Handy–Bessis bounds for the double well 0.25 cosh 2x − 2 cosh x

A particle on the whole line has H = p² + V, with V = 0.25 cosh 2x − 2 cosh x and ħ = 2m = 1. Bound the lowest level, E₀.

Bounds, including derived ones, are rounded outwards (lower ones down, upper ones up). Widths and widening factors come from the printed numbers.

In z = eˣ the potential is 0.125z² − z − z⁻¹ + 0.125z⁻², and a prime is d/dx = z d/dz. The lowest state has no node, so μₜ = ∫zᵗψ dx are the moments of a positive measure. For a test function h, (H − E)h = R with
  R = −h″ + (0.125z² − z − z⁻¹ + 0.125z⁻² − E)h.
At E = E₀, ∫Rψ dx = 0. Taking h = zᵗ for any integer t gives
  0.125μₜ₊₂ − μₜ₊₁ − [t² + E]μₜ − μₜ₋₁ + 0.125μₜ₋₂ = 0
With μ₀ = 1 and μ₋ₜ = μₜ, in terms of E and μ₁,
  μ₂ = 4E + 8μ₁
  μ₃ = 8 + 32E + 71μ₁ + 8Eμ₁
  μ₄ = 63 + 384E + 32E² + 832μ₁ + 128Eμ₁
  μ₅ = 1080 + 5472E + 512E² + 11831μ₁ + 2168Eμ₁ + 64E²μ₁
  μ₆ = 16768 + 93684E + 11264E² + 256E³ + 201704μ₁ + 40448Eμ₁ + 1536E²μ₁

Their Hankel matrix must be positive, also when weighted by z. Where that fails, some h has R > 0, which the integral above forbids at E₀. At E = −2,
  h = z² − 40z + 500 − 40z⁻¹ + z⁻²
  h″ = 4z² − 40z − 40z⁻¹ + 4z⁻²
  R = 0.125z⁴ − 6z³ + 100.5z² − 546z + 1080.25 − 546z⁻¹ + 100.5z⁻² − 6z⁻³ + 0.125z⁻⁴
R is positive for z > 0, with minimum 14 at z ≈ 0.284 and 3.52. As h > 0 too, the local energy E + R/h exceeds E, and E₀ > −2 (Barta).
At E = −1.3,
  h = z³ − 50z² + 870z − 4800 + 870z⁻¹ − 50z⁻² + z⁻³
  h″ = 9z³ − 200z² + 870z + 870z⁻¹ − 200z⁻² + 9z⁻³
  R = 0.125z⁵ − 7.25z⁴ + 151.05z³ − 1336z² + 5219.875z − 7992.5 + 5219.875z⁻¹ − 1336z⁻² + 151.05z⁻³ − 7.25z⁻⁴ + 0.125z⁻⁵
R is positive for z > 0, with minimum 63 at z ≈ 1.00. Here h changes sign at z ≈ 0.0992 and 10.1. Kept only where h < 0, so that hR < 0, the test function is a trial state of energy below E, so E₀ < −1.3.
The table has the best bounds found as more moments are used, each with an exactly checked h. Diagonalization guides the search for E. The interval's width is relative to the first excitation energy, E₁ − E₀ ≈ 1.07.

moments | matrix size | E₀ | width | seconds
z⁻² to z² | 3 | ≥ −2.26 | — | 0.03
z⁻³ to z³ | 4 | ≥ −2.26 | — | 0.03
z⁻⁴ to z⁴ | 5 | ≥ −1.83 | — | 0.03
z⁻⁵ to z⁵ | 6 | [−1.83, −1.37] | 0.43 | 0.05
z⁻⁶ to z⁶ | 7 | [−1.82, −1.37] | 0.42 | 0.05
z⁻⁷ to z⁷ | 8 | [−1.71, −1.37] | 0.32 | 0.05
z⁻⁸ to z⁸ | 9 | [−1.71, −1.46] | 0.23 | 0.07
z⁻¹⁰ to z¹⁰ | 11 | [−1.611, −1.534] | 0.072 | 0.06
z⁻¹² to z¹² | 13 | [−1.576, −1.555] | 0.020 | 0.09
z⁻¹⁴ to z¹⁴ | 15 | [−1.5656, −1.5604] | 0.0049 | 0.1
z⁻¹⁶ to z¹⁶ | 17 | [−1.5631, −1.56167] | 0.0013 | 0.2

With moments from z⁻¹⁰ to z¹⁰: leaving out the matrix weighted by z widens the interval to [−1.69, −1.39], by a factor of 3.9.

Let E* be the lowest level for V = 0.25 cosh 2x − cosh x. With test functions h,
  R = −h″ + (0.125z² − 0.5z − 0.5z⁻¹ + 0.125z⁻² − E)h
  0.125μₜ₊₂ − 0.5μₜ₊₁ − [t² + E]μₜ − 0.5μₜ₋₁ + 0.125μₜ₋₂ = 0
  μ₂ = 4E + 4μ₁
  μ₃ = 4 + 16E + 23μ₁ + 8Eμ₁
  μ₄ = 15 + 192E + 32E² + 224μ₁ + 64Eμ₁
At E = −0.2,
  h = z⁴ − 50z³ + 1000z² − 9300z + 37400 − 9300z⁻¹ + 1000z⁻² − 50z⁻³ + z⁻⁴
  h″ = 16z⁴ − 450z³ + 4000z² − 9300z − 9300z⁻¹ + 4000z⁻² − 450z⁻³ + 16z⁻⁴
  R = 0.125z⁶ − 6.75z⁵ + 134.2z⁴ − 1223z³ + 5550.125z² − 12928.75z + 17030 − 12928.75z⁻¹ + 5550.125z⁻² − 1223z⁻³ + 134.2z⁻⁴ − 6.75z⁻⁵ + 0.125z⁻⁶
R is positive for z > 0, with minimum 82 at z ≈ 1.00. Also h > 0, so E* > −0.2.
At E = −0.12,
  h = z⁵ − 70z⁴ + 2030z³ − 30500z² + 246500z − 887000 + 246500z⁻¹ − 30500z⁻² + 2030z⁻³ − 70z⁻⁴ + z⁻⁵
  h″ = 25z⁵ − 1120z⁴ + 18270z³ − 122000z² + 246500z + 246500z⁻¹ − 122000z⁻² + 18270z⁻³ − 1120z⁻⁴ + 25z⁻⁵
  R = 0.125z⁷ − 9.25z⁶ + 263.87z⁵ − 3716.4z⁴ + 28071.225z³ − 116808.75z² + 272896.25z − 360565 + 272896.25z⁻¹ − 116808.75z⁻² + 28071.225z⁻³ − 3716.4z⁻⁴ + 263.87z⁻⁵ − 9.25z⁻⁶ + 0.125z⁻⁷
R is positive for z > 0, with minimum 370 at z ≈ 0.332 and 3.01. Here h changes sign at z ≈ 0.0866 and 11.5, so E* < −0.12.
Moments from z⁻¹⁶ to z¹⁶ put E* in [−0.1398, −0.13868], and E* − E₀ in [1.42187, 1.42442].